Second-order bounds on the double occupancy of O5 in nitroethylene

Nitroethylene, C₂H₃NO₂, is the planar all-trans zigzag CH₂–CH(NO₂), numbered 1 to 2 in that order, with N3(O4, O5) on C2. Its chain bonds lie in the yz plane at ±30° to +y, with the even atoms towards +z, and all its angles are 120°, with the zigzag continued by the NO₂ on C2. It has C1–C2 = 1.33, C2–N3 = 1.45, N3–O4 = 1.23 and C–H = 1.09 Å. Ĥ is the Coulomb Hamiltonian of 6 π electrons (32 more are frozen) in 5 orbitals: π₁² π₂² π₃² of Hartree–Fock (RHF) in cc-pVDZ, and the 2 virtual π combinations closest to the STO-3G space. Its rounded integrals define a finite-basis problem, not the continuum one. Energies are in Eh, with totals counted from E(RHF) = −281.519 Eh. The Fock levels are π₁ −0.714 (53% on N3), π₂ −0.441 (53% on O5), π₃ −0.435 (46% on C2), π₄ 0.111 (31% on N3) and π₅ 0.276 (40% on C2). Percentages are uncertified weights of orbitals on atoms and, below, of vectors in excitations i → a of the RHF determinant (only the largest are listed).

ψ is the lowest of 50 ¹A′ states (in Cs), and A is the double occupancy of O5, n↑n↓ in its atomic π orbital. Operators are projected on these states. Atomic orbitals are the valence STO-3G functions, projected on the active orbitals and Löwdin-orthogonalized. Enclose ⟨A⟩ in ψ with a width quadratic in the error of the trial states φ: Ritz vectors in the Hartree–Fock determinant's Krylov spaces. A sharp floor under the second level may be used. Bounds are rounded outwards. Widths are taken from the printed bounds; other table entries, intermediate steps and diagnostics use unrounded values.

As exceptions, shares of the width and ratios quoted in the text come from the printed numbers. The bound s on the sine of φ's angle to ψ is rounded up.

On the ¹A′ states, verified factorizations give A₋ = 0 ≤ A ≤ A₊ = 1. The second ¹A′ level (39% π₂ → π₄), rounded down, is β = 0.231. A verified Cholesky factorization of Ĥ − β plus a rank-one term proves that only ψ lies below it (this step needs the whole matrix, and is not timed below). Let E and a be the means in φ, r = (Ĥ − E)φ, σ = ‖r‖ and f = (A − a)φ. By Temple and Eckart, the sine of φ's angle to ψ is at most s = σ/√(σ² + (β − E)²).

For x ⊥ φ, subtracting [Ĥ, |x⟩⟨φ| − |φ⟩⟨x|] from A leaves ⟨A⟩ unchanged since ψ is an eigenstate (the hypervirial theorem). In φ, the mean becomes a′ = a − 2⟨r, x⟩ and the spread ρ = ‖f − Kx‖, where K is Ĥ − E projected off φ. Splitting ψ along and across φ then puts ⟨A⟩ between a′ ∓ 2sρ + s²(A∓ − a′ ∓ 2σ‖x‖), and solving Kx ≈ f removes the term linear in s.

Krylov 6 has E = −0.0692 and σ = 0.005381, so s = 0.005381/√(0.005381² + 0.3002²) ≈ 0.0180. It has a = 0.435685, ‖f‖ = 0.4958 and ⟨r, f⟩ = −8.20×10⁻⁵. On f, K has mean 0.40656 and root mean square 0.42662, so the best multiple is x = (0.40656/0.42662²) f = 2.23 f, with ρ = 0.4958×√(1 − (0.40656/0.42662)²) ≈ 0.150. With x minimizing ρ among m vectors f, Kf, …:
m | ms | ρ | ‖x‖ | a′ | 2sρ | lower | upper
0 | – | 0.496 | 0 | 0.435685 | 0.0178 | 0.417 | 0.454
1 | 0.1 | 0.150 | 1.11 | 0.436052 | 0.00539 | 0.430 | 0.442
2 | 0.4 | 0.0522 | 1.28 | 0.436067 | 0.00187 | 0.4340 | 0.4382
4 | 0.6 | 0.0149 | 1.32 | 0.435976 | 0.000535 | 0.4352 | 0.4367
8 | 0.9 | 0.00102 | 1.32 | 0.436005 | 3.64×10⁻⁵ | 0.43582 | 0.43623
16 | 1 | 1.05×10⁻⁶ | 1.32 | 0.436010 | 3.76×10⁻⁸ | 0.43586 | 0.43620

At m = 16 the bounds are 0.436010 − 3.76×10⁻⁸ − 0.000321×(0.436 + 0.014) and 0.436010 + 3.76×10⁻⁸ + 0.000321×(0.564 + 0.014). The two terms in ρ are then 0.022% of the width, against 96% at m = 0. The last x is 54% π₂ → π₄, 11% π₁ → π₄ and 8.2% π₂² → π₄², and its largest contributions to a′ − a are 0.00049 (π₁ → π₄), −0.00031 (π₂² → π₄²) and −0.00029 (π₃² → π₄²).

Diagonalization gives 0.436014, from which these errors are counted. Each row uses the first m within 15% of its best width (before clipping to A's range), and the last column divides its width by 0.112, the distance from RHF's 0.548 to the uncertified true 0.436 (A₋ or A₊ marks a bound no better than that):
φ | dimension | σ | s | error of a | of the last a′ | width at m = 0 | m used | lower | upper | relative width
RHF | 1 | 0.239 | 0.720 | 0.11 | −0.017 | 1.0 | 4 | A₋ | A₊ | 8.9
Krylov 2 | 2 | 0.0844 | 0.279 | 0.057 | 0.00078 | 0.65 | 8 | 0.38 | 0.50 | 1.1
Krylov 4 | 4 | 0.0204 | 0.0678 | 0.011 | 1.2×10⁻⁶ | 0.15 | 8 | 0.4335 | 0.4390 | 0.049
Krylov 6 | 6 | 0.00538 | 0.0180 | −0.00033 | −4.0×10⁻⁶ | 0.037 | 16 | 0.43586 | 0.43620 | 0.0030
Krylov 8 | 8 | 0.00116 | 0.00385 | −0.00066 | −2.0×10⁻⁸ | 0.0077 | 16 | 0.436007 | 0.436023 | 0.00014

From Krylov 2 to Krylov 8, s falls 72-fold, the plain width 84-fold and the corrected one 7500-fold. The RHF value, 0.5479501, is first excluded by Krylov 2, and Krylov 8 proves that correlation in this space lowers ⟨A⟩ by 0.111927 to 0.111944.

Changing C1–C2 from 1.33 Å, with new orbitals, Krylov 8 gives:
C1–C2 | RHF | range | s | m | ρ | a′ | lower | upper
1.20 Å | 0.54 | [0, 1] | 0.0030 | 16 | 6.0×10⁻⁷ | 0.4310982 | 0.4310942 | 0.4311034
1.50 Å | 0.56 | [0, 1] | 0.0055 | 16 | 1.6×10⁻⁶ | 0.443161 | 0.443147 | 0.443178
1.60 Å | 0.56 | [0, 1] | 0.0066 | 16 | 2.1×10⁻⁶ | 0.447790 | 0.447770 | 0.447815

So ⟨A⟩ rises at each step from 1.20 Å to 1.60 Å.